Ground-state bootstrap of coupled anharmonic modes

On the whole of ℝ², with ħ = 1, H = ½(p_x² + p_y²) + V and
  V = −x² + 0.25x⁴ + 2y² + 0.25y⁴ + 2x²y² + 2xy + 0.25y³.
Bound the ground energy E₀ on both sides.

Bounds, including derived ones, are rounded outwards (lower ones down, upper ones up). Widths, growth factors and percentages come from the printed numbers, and keep two significant digits.

The partial derivatives of V are
  V_x = x³ + 4xy² − 2x + 2y
  V_y = 4x²y + y³ + 0.75y² + 2x + 4y
Stationarity, ⟨[H, O]⟩ = 0, gives
  O = xp_x: ⟨p_x²⟩ = ⟨x⁴⟩ + 4⟨x²y²⟩ − 2⟨x²⟩ + 2⟨xy⟩
  O = yp_y: ⟨p_y²⟩ = 4⟨x²y²⟩ + ⟨y⁴⟩ + 0.75⟨y³⟩ + 2⟨xy⟩ + 4⟨y²⟩
  O = p_x: ⟨x³⟩ + 4⟨xy²⟩ − 2⟨x⟩ + 2⟨y⟩ = 0
  O = p_y: 4⟨x²y⟩ + ⟨y³⟩ + 0.75⟨y²⟩ + 2⟨x⟩ + 4⟨y⟩ = 0
So E₀ = ⟨ε⟩, with ε = 0.75x⁴ + 6x²y² + 0.75y⁴ + 0.625y³ − 2x² + 4xy + 4y².

Every state has ⟨O†O⟩ ≥ 0, and the ground state also has ⟨O†[H, O]⟩ ≥ 0, as O cannot lower its energy. For O = ∂_x + W, with a polynomial W, these are ⟨P⟩ ≥ 0 and ⟨N⟩ ≥ 0, where
  P = xV_x + W² − W_x, N = ½V_xx − 2WV_x + 0.5|∇W|², and likewise in the other variables.

From below:
  O = ∂_x + 0.3x + 0.4y − 0.1x² − 0.9xy − 0.1y²: P₁ = 1.01x⁴ + 0.18x³y + 4.83x²y² + 0.18xy³ + 0.01y⁴ − 0.06x³ − 0.62x²y − 0.78xy² − 0.08y³ − 1.91x² + 2.24xy + 0.16y² + 0.2x + 0.9y − 0.3
  O = ∂_y − 0.1 + 0.4x + 2.5y + 0.1x² + 0.1xy + 0.1y²: P₂ = 0.01x⁴ + 0.02x³y + 4.03x²y² + 0.02xy³ + 1.01y⁴ + 0.08x³ + 0.58x²y + 0.58xy² + 1.25y³ + 0.14x² + 3.98xy + 10.23y² − 0.18x − 0.7y − 2.49
  ε − 0.5P₁ − 0.5P₂ = 0.24x⁴ − 0.1x³y + 1.57x²y² − 0.1xy³ + 0.24y⁴ − 0.01x³ + 0.02x²y + 0.1xy² + 0.04y³ − 1.115x² + 0.89xy − 1.195y² − 0.01x − 0.1y + 1.395
This equals −0.27 + vᵀGv, where the positive pivots of G's Gaussian elimination show that it is a sum of squares:
  v = (y², xy, x², y, x, 1), G = [0.24, −0.05, 0.227, 0.02, 0.0014, −0.605; −0.05, 1.116, −0.05, 0.0486, −0.0134, 0.438; 0.227, −0.05, 0.24, 0.0234, −0.005, −0.584; 0.02, 0.0486, 0.0234, 0.015, 0.007, −0.05; 0.0014, −0.0134, −0.005, 0.007, 0.053, −0.005; −0.605, 0.438, −0.584, −0.05, −0.005, 1.665], pivots ≈ 0.24, 1.1, 0.025, 0.010, 0.044, 0.029
Hence E₀ ≥ −0.27.

From above:
  O = ∂_x + 1.8x + 0.3y: N₃ = −3.6x⁴ − 0.6x³y − 14.4x²y² − 2.4xy³ + 8.7x² − 6xy + 0.8y² + 0.665
  O = ∂_y + 0.3x + 3.2y: N₄ = −2.4x³y − 25.6x²y² − 0.6xy³ − 6.4y⁴ − 0.45xy² − 4.8y³ + 0.8x² − 15.2xy − 24.1y² + 0.75y + 7.165
  −ε − 0.23N₃ − 0.16N₄ − 0.01V_x + 0.01V_y = 0.078x⁴ + 0.522x³y + 1.408x²y² + 0.648xy³ + 0.274y⁴ − 0.01x³ + 0.04x²y + 0.032xy² + 0.153y³ − 0.129x² − 0.188xy − 0.3205y² + 0.04x − 0.1y − 1.29935
This equals −1.46 + vᵀGv:
  v = (y², xy, x², y, x, 1), G = [0.274, 0.324, 0.125, 0.0765, −0.0198, −0.179; 0.324, 1.158, 0.261, 0.0358, −0.0044, −0.092; 0.125, 0.261, 0.078, 0.0244, −0.005, −0.0691; 0.0765, 0.0358, 0.0244, 0.0375, −0.002, −0.05; −0.0198, −0.0044, −0.005, −0.002, 0.0092, 0.02; −0.179, −0.092, −0.0691, −0.05, 0.02, 0.16065], pivots ≈ 0.27, 0.77, 0.0044, 0.011, 0.0041, 0.015
Hence E₀ ≤ 1.46.

Give weight 1 to x and y and weight 2 to each momentum. Both conditions, for all O up to a total weight, and stationarity, for products of two such O, form a semidefinite program in the moments. Its least and greatest ⟨H⟩ bound E₀, and its duals are checked exactly. The width between the bounds is relative to the zero-point energy, E₀ − min V ≈ 2.29.

constraints | free moments | lower | upper | width | seconds
⟨V⟩ with position moments only | 14 | −1.3387 | none | — | 0.02
weight 2, without ⟨O†[H, O]⟩ ≥ 0 | 11 | −0.02 | none | — | 0.03
weight 2 (8 operators) | 17 | −0.02 | 1.35 | 0.60 | 0.05
weight 3 (16 operators) | 35 | 0.919 | 1.16 | 0.11 | 0.1
weight 4 (30 operators) | 52 | 0.95550 | 1.010 | 0.024 | 0.6
weight 5 (50 operators) | 85 | 0.9560821 | 0.95622 | 6.0×10⁻⁵ | 3
weight 6 (80 operators) | 115 | 0.95608926 | 0.95608951 | 1.1×10⁻⁷ | 13

Trial states give E₀ ≤ 1.10 (Hartree product) and E₀ ≤ 0.95608936 (44 oscillator states a variable). The bootstrap's upper bound passes the first at weight 4.

With constraints left out at weight 5, each bound's distance from the opposite end of the best interval, [0.95608926, 0.95608936], grows by the factor in brackets:

restriction | lower | upper
momenta appear in no product | 0.909 (×6500) | 1.20 (×1900)
no O above weight 2 mixes variables | 0.927 (×4000) | 1.13 (×1300)
⟨O†O⟩ only without momenta | 0.95598 (×15) | 0.9621 (×46)
⟨O†O⟩ only to weight 4 | 0.956040 (×6.8) | 0.9615 (×41)
no O of weight 5 acts on x | 0.95558 (×70) | 1.004 (×370)

The same constraints bound other means. The further columns are uncertified.

mean of | certified at weight 5 | a loose optimum at weight 2, without ⟨O†[H, O]⟩ ≥ 0 | Hartree product state
x | [0.1036, 0.1050] | −0.0015 | 0.62
y | [−0.04307, −0.04277] | −0.015 | −0.17
x² | [0.93797, 0.93826] | 1.99 | 0.94
y² | [0.21370, 0.21373] | 0.25 | 0.20
xy | [−0.15528, −0.15521] | −0.31 | −0.10
x⁴ | [1.88386, 1.88458] | 4.37 | 1.86
p_x² | [0.43253, 0.43283] | 0.16 | 0.54

The covariance of x and y is in [−0.15085, −0.15068], so they are anticorrelated. A Gaussian with variances 0.41 and 0.18, centred at (0.68, −0.19), gives E₀ ≤ 1.149, above the best upper bound by 8.4% of the zero-point energy. The harmonic approximation min V + ½Σω, with min V ≈ −1.339 and ω ≈ 2.11, 3.51, gives 1.471, which is provably too high.